Lower bounds from smaller clusters, for charges (−1, −2, +2, +2, −1) of masses (5, 3, 1.5, 1.5, 1)

Five point charges move in continuous three-dimensional space, with H = Σ pᵢ²/2mᵢ + Σᵢ<ⱼ qᵢqⱼ/rᵢⱼ and ħ = 1. Particles 1 to 5 have charges −1, −2, +2, +2, −1 and masses 5, 3, 1.5, 1.5, 1. E is the bottom of the spectrum, at zero total momentum, with identical particles symmetric in space. Labels such as 13 name groups of particles. Bound E by splitting H.

Bounds are rounded outwards (lower ones down, upper ones up). Gaps, and percentages of them, come from the printed numbers.

If H is split into pieces, E is at least the sum of their ground energies. An attraction −g/r with kinetic energy νk²/2, where the momentum k is conjugate to the separation, has the ground energy −g²/(2ν). An isolated pair has ν = 1/mᵢ + 1/mⱼ:
attracting pairs | g | ν | energy alone
13, 14 | 2 | 13/15 | −30/13
23, 24 | 4 | 1 | −8
35, 45 | 2 | 5/3 | −1.2

Drop the repulsions (12, 15, 25, 34) and divide each particle's kinetic energy equally among its attractions. Rounded down, the pairs get ν₁₃ = ν₁₄ = 0.3222; ν₂₃ = ν₂₄ = 7/18; ν₃₅ = ν₄₅ = 13/18, so E ≥ −½[2 × 4/0.3222 + 2 × 16/(7/18) + 2 × 4/(13/18)] ≥ −59.096. Better, particle 1 gives 0.5 to 13 and 0.5 to 14; 2 gives 0.5 to 23 and 0.5 to 24; 3 gives 0.32 to 13 and 0.68 to 23; 4 gives 0.32 to 14 and 0.68 to 24; 5 gives 0.5 to 35 and 0.5 to 45. Then ν₁₃ = ν₁₄ = 0.3133; ν₂₃ = ν₂₄ = 0.62; ν₃₅ = ν₄₅ = 0.5, and E ≥ −½[2 × 4/0.3133 + 2 × 16/0.62 + 2 × 4/0.5] ≥ −46.574.

At zero total momentum p₁ can be eliminated, and any combination Σcₙpₙ with cⱼ − cᵢ = 1 (and c₁ = 0) is conjugate to the separation of i and j. A semidefinite program picks
k₁₃ = 0.53p₂ + p₃ + 0.399p₄ + 0.47p₅, ν₁₃ = 0.457
k₁₄ = 0.53p₂ + 0.399p₃ + p₄ + 0.47p₅, ν₁₄ = 0.457
k₂₃ = −0.41p₂ + 0.59p₃ − 0.164p₄ + 0.002p₅, ν₂₃ = 0.817
k₂₄ = −0.41p₂ − 0.164p₃ + 0.59p₄ + 0.002p₅, ν₂₄ = 0.817
k₃₅ = −0.022p₂ − 0.191p₃ + 0.026p₄ + 0.809p₅, ν₃₅ = 0.761
k₄₅ = −0.022p₂ + 0.026p₃ − 0.191p₄ + 0.809p₅, ν₄₅ = 0.761
To three decimals, Σνk² is 0.532p₂² + 0.864p₃² + 0.864p₄² + 1.198p₅² + 0.398p₂·p₃ + 0.398p₂·p₄ + 0.398p₂·p₅ + 0.398p₃·p₄ + 0.399p₃·p₅ + 0.399p₄·p₅, and twice the kinetic energy is 0.533p₂² + 0.867p₃² + 0.867p₄² + 1.2p₅² + 0.4p₂·p₃ + 0.4p₂·p₄ + 0.4p₂·p₅ + 0.4p₃·p₄ + 0.4p₃·p₅ + 0.4p₄·p₅. Unrounded, the latter minus the former is positive semidefinite. So E ≥ −½[2 × 4/0.457 + 2 × 16/0.817 + 2 × 4/0.761] ≥ −33.593.

A triple can also keep part of a repulsion. Each takes a positive part of the kinetic form, which fixes its three ν (rounded here, with their shares of the isolated values; the rest of each is spent in triples that lack that pair). Its energy is at least inf (hφ)/φ for its Hamiltonian h and any φ > 0 (Barta). Here log φ is a polynomial of 255 terms in compactified distances, and Bernstein expansions verify the infimum. With optimized shares:
134: potential −0.78/r₁₃ − 0.78/r₁₄ + 0.92/r₃₄, with ν₁₃ = 0.2493 (29%), ν₁₄ = 0.2493 (29%), ν₃₄ = 0.0141 (1.1%). Its pair 13 alone would have −1.220, and the triple is above −1.2299.
234: potential −2.64/r₂₃ − 2.64/r₂₄ + 2.92/r₃₄, with ν₂₃ = 0.5762 (58%), ν₂₄ = 0.5762 (58%), ν₃₄ = 0.2842 (21%). Its pair 23 alone would have −6.048, and the triple is above −6.1184.
123 (and likewise 124): potential −0.9/r₁₃ − 0.8/r₂₃ + 1/r₁₂, with ν₁₃ = 0.2835 (33%), ν₂₃ = 0.2256 (23%), ν₁₂ = 0.0091 (1.7%). Its pair 13 alone would have −1.429, and the triple is above −1.4571.
135 (and likewise 145): potential −0.32/r₁₃ − 0.56/r₃₅ + 0.5/r₁₅, with ν₁₃ = 0.1065 (12%), ν₃₅ = 0.3009 (18%), ν₁₅ = 0.0720 (6.0%). Its pair 35 alone would have −0.5211, and the triple is above −0.5246.
235 (and likewise 245): potential −0.56/r₂₃ − 1.18/r₃₅ + 1/r₂₅, with ν₂₃ = 0.1544 (15%), ν₃₅ = 0.6171 (37%), ν₂₅ = 0.1855 (14%). Its pair 35 alone would have −1.128, and the triple is above −1.1378.
345: potential −0.26/r₃₅ − 0.26/r₄₅ + 0.16/r₃₄, with ν₃₅ = 0.2441 (15%), ν₄₅ = 0.2441 (15%), ν₃₄ < 0.0001. Its pair 35 alone would have −0.1385, and the triple is above −0.2358.
So E ≥ −1.2299 − 6.1184 − 2 × 1.4571 − 2 × 0.5246 − 2 × 1.1378 − 0.2358 ≥ −13.824.

From above, 300 correlated Gaussians give E ≤ −11.399, in ball arithmetic. Relative to that energy:
pieces | E ≥ | gap | seconds
pairs, equal shares | −59.096 | 418% | –
pairs, tuned shares | −46.574 | 309% | –
pairs, mixed momenta | −33.593 | 195% | 0.03
triples | −13.824 | 21% | 130
Thus −13.824 ≤ E ≤ −11.399, from the row for triples. Triples close 89% of the gap that pairs leave.

The rest is uncertified. The triples' own trial energies add up to −13.700, so up to about 5.1% of their gap comes from bounding them, and the rest from the splitting. With the repulsions dropped, the best triples would give about −32.5. In the Gaussian state the repulsion is 3.26 (12), 0.766 (15), 1.56 (25) and 6.04 (34), or 52% of the pairs' gap of 22.194. Each triple's mean in that state exceeds its bound. The last column is the loss, relative to |E|, of the best splitting without that triple and its copies.
triple | mean | excess, over all copies | loss without it
134 | −0.8320 | 0.3979 | 5.8%
234 | −5.6711 | 0.4473 | 42%
123 (×2) | −1.1266 | 0.6610 | 33%
135 (×2) | −0.3505 | 0.3482 | 6.1%
235 (×2) | −0.9261 | 0.4234 | 17%
345 | −0.0901 | 0.1457 | 0.52%

The relaxations' optimal ⟨1/r⟩, beside the Gaussian state's:
pairs | coupling | pairs' optimum | triples' optimum | Gaussians
12 | +2 | dropped | 1.1 | 1.63
13, 14 | −2 | 4.38 | 2.1 | 1.96
15 | +1 | dropped | 0.52 | 0.766
23, 24 | −4 | 4.90 | 2.7 | 2.91
25 | +2 | dropped | 0.63 | 0.782
34 | +4 | dropped | 0.84 | 1.51
35, 45 | −2 | 2.63 | 1.2 | 0.830